The scattering length of the potential 1/(e^r + 1) in the s wave, bounded by its Born series

In the continuum in three dimensions, H = −∇² + g v(r) (ħ = 1, mass ½), with v(r) = 1/(e^r + 1). At zero energy and ℓ = 0 the radial function R approaches 1 − a/r. How tightly do N Born terms confine a at g = 10 and g = −1.58, and what changes with ℓ = 1?

Bounds are rounded outwards (lower ones down, upper ones up), as is the limit on the eigenvalues x, but coefficients in formulas go to the nearest. Percentages, except shares of μ, come from the printed numbers.

In the Born series a = m₀g − m₁g² + m₂g³ − …, each order inserts v and the zero-energy Green function 1/max(r, s) once more. Piecewise Taylor polynomials enclose these nested integrals in 0.4 s:

m₀ = ∫ r² v dr ≈ 1.803085
m₁ ≈ 0.9582306, m₂ ≈ 0.5501392, m₃ ≈ 0.3191024, m₄ ≈ 0.1853989, m₅ ≈ 0.1077476, m₆ ≈ 0.06262243

These are moments of a positive measure μ on the eigenvalues x of the Birman–Schwinger kernel K = √v (−∇²)⁻¹ √v, and a = ∫ g dμ/(1 + gx). Here Tr K ≈ 0.82247 and Tr K² ≈ 0.35114, which exceeds each x², so 0 < x < 1/1.68. For g > −1.68, Jensen's inequality for dμ shows that 1.80309g/(1 + 0.531439g) is below a for repulsion and above it for attraction. For x dμ it gives a ≤ 1.80309g − 0.958231g²/(1 + 0.574120g). For (1 − 1.68x)dμ, whose mean is (m₁ − 1.68m₂)/(m₀ − 1.68m₁) ≈ 0.175914, it gives a ≥ 0.274333g/(1 + 0.175914g) + 1.52875g/(1 + 25g/42). With m₀m₂ − m₁² ≈ 0.073742, m₀m₃ − m₁m₂ ≈ 0.048209 and m₁m₃ − m₂² ≈ 0.0031205, the two-point Gauss rule sharpens the first formula to (1.80309g + 0.220530g²)/(1 + 0.653747g + 0.0423168g²). Decimals are shown rounded, while these formulas, the Born sums and the bounds use unrounded ones. The tables use such rules for N moments, fixing nodes at the ends of the range as needed (Radau, Lobatto), and gaps are relative to a as found by direct integration.

At g = 10 the series diverges, its radius being below m₀/m₁ ≈ 1.882:
N | Born sum | lower | upper | gap
1 | 18.03 | 2.59 | 18.1 | 451%
2 | −77.79 | 2.85 | 4.25 | 41%
3 | 472.3 | 3.19 | 3.82 | 18%
4 | −2719 | 3.405 | 3.69 | 8.3%
5 | 15820 | 3.413 | 3.4491 | 1.0%
6 | −91930 | 3.43991 | 3.4474 | 0.22%
7 | 534300 | 3.44003 | 3.440694 | 0.019%
Direct integration (uncertified) gives 3.440602, so the upper bound has 88% of the slack at N = 4.

At g = −1.58 the sector has no bound state, since 1.58 < 1.68:
N | Born sum | lower | upper | gap
1 | −2.849 | −47.9 | −2.8 | 142%
2 | −5.241 | −43.1 | −17.7 | 80%
3 | −7.411 | −41.2 | −28.6 | 40%
4 | −9.400 | −39.2 | −31.60 | 24%
5 | −11.23 | −33.4 | −31.7353 | 5.2%
6 | −12.90 | −31.842 | −31.74209 | 0.31%
7 | −14.44 | −31.7444 | −31.7422345 | 0.0068%
Direct integration (uncertified) gives −31.7422380, so the four-term sum misses by 70% and the Gauss rule by 0.45%.

With ℓ = 1, R approaches r − a/r²:
m₀ = ∫ r⁴ v dr/3 ≈ 7.776958
m₁ ≈ 0.5156831, m₂ ≈ 0.05335127, m₃ ≈ 0.006152582
Now Tr K ≈ 0.27416 and Tr K² ≈ 0.018293, so 0 < x < 1/7.3. For g > −7.3, 5.20852g/(1 + 0.0314566g) + 2.56844g/(1 + 10g/73) ≤ a ≤ 7.77696g − 0.515683g²/(1 + 0.103457g). At g = 10 that is 50.45 ≤ a ≤ 52.5, around the integrated 51.35, a gap of 4.0% instead of 18%. The Gauss rule (7.77696g + 0.545874g²)/(1 + 0.136500g + 0.00219104g²) gives a ≥ 51.21. Numerically, the largest x is 1/8.214 instead of 1/1.721, and its share of μ 42% instead of 90%.